Three spin-½ fermions in a lattice of four wells, in one dimension

Three spin-½ fermions (ħ = m = 1) move in the continuum between hard walls at x = ±8, in the potential v(x) = 0.25 cos(πx/2). They have the Rydberg-dressed repulsion w(r) = 2/[1 + (r/2)⁶]. E is the lowest doublet, and E′ the lowest quartet.

Bounds, including those on one-particle levels, are rounded outwards (lower ones down, upper ones up). Gaps come from the printed numbers.

The lowest one-particle levels are:
orbital | free wavenumber | energy to first order in v | certified at least
1 | (1/16)π | 0.019 + 0 | −0.008
2 | (1/8)π | 0.077 + 0 | 0.044
3 | (3/16)π | 0.173 + 0 | 0.122
4 | (1/4)π | 0.308 − 0.125 | 0.177
5 | (5/16)π | 0.482 + 0 | 0.520
Dropping w gives E ≥ −2 × 0.008 + 0.044 = 0.028.

A preliminary trial state gives E ≤ 0.32. Bazley's inequality w ≥ P[P(w + c)⁻¹P]⁻¹P − c holds for any projection P and shift c > 0. If P keeps the orbital products with energy under the cutoff 0.32 + 3c, all others stay at or above 0.32, and a finite matrix gives the bound. Projected singly, the pairs in the orbitals (1,1,2), even or odd under exchange, would trade means for harmonic means:
pair | number | ⟨w⟩ | 1/⟨1/(w + 0.05)⟩ − 0.05
(1,1) even | 1 | 0.750 | 0.077
(1,2) odd | 1.5 | 0.522 − 0.442 ≈ 0.080 | 0.013
(1,2) even | 0.5 | 0.522 + 0.442 ≈ 0.964 | 0.128
First order is about 0.028 + 0.750 + 1.5 × 0.080 + 0.5 × 0.964 ≈ 1.380. The cutoff 0.47 keeps 19 doublets and gives 0.234. That matrix's lowest state has the opposite parity to the best trial state, whose main configurations in the first eight orbitals have these uncertified weights.
orbitals | energy | in the best trial state
(1,1,2) | −2 × 0.008 + 0.044 = 0.028 | 0.2255
(1,2,3) | −0.008 + 0.044 + 0.122 = 0.158 | 0.2219
(1,3,4) | −0.008 + 0.122 + 0.177 = 0.291 | 0.1623
(2,3,3) | 0.044 + 2 × 0.122 = 0.288 | 0.1197
(1,1,4) | −2 × 0.008 + 0.177 = 0.161 | 0.1168
(3,3,4) | 2 × 0.122 + 0.177 = 0.421 | 0.0498
(2,3,5) | 0.044 + 0.122 + 0.520 = 0.686 | 0.0257
all others | – | 0.0783

Rayleigh–Ritz gives upper bounds, and gaps are relative to w's effect, 0.281.
c | cutoff | states | lower | upper | gap | time
0.05 | 0.47 | 19 | 0.23 | 0.42 | 68% | 0.098 s
0.2 | 0.92 | 46 | 0.288 | 0.321 | 12% | 0.11 s
0.5 | 1.82 | 132 | 0.3036 | 0.3111 | 2.7% | 0.17 s
1 | 3.32 | 333 | 0.3074 | 0.3092 | 0.64% | 0.25 s
2 | 6.32 | 919 | 0.30846 | 0.30862 | 0.057% | 1.3 s
So 0.30846 ≤ E ≤ 0.30862. The trial state has ⟨Σw⟩ ≈ 0.0805 and largest natural occupations 1.183, 0.975, 0.722, 0.092.

The same method encloses the other state.
state | bound without w | main orbitals and weight | lower | upper | minus E
lowest quartet | 0.158 | (1,2,3), 76% | 0.3091398 | 0.3091479 | [0.0005198, 0.0006879]

Other repulsions give:
w | E | E′ − E (≥ 0 by Lieb–Mattis)
0.2/[1 + (r/2)⁶] | [0.13214, 0.13222] | [0.05655, 0.05665]
0.5/[1 + (r/2)⁶] | [0.20323, 0.20343] | [0.01811, 0.01839]
1/[1 + (r/2)⁶] | [0.25537, 0.25564] | [0.00419, 0.00463]
3/[1 + (r/2)⁶] | [0.34234, 0.34291] | [0, 0.00064]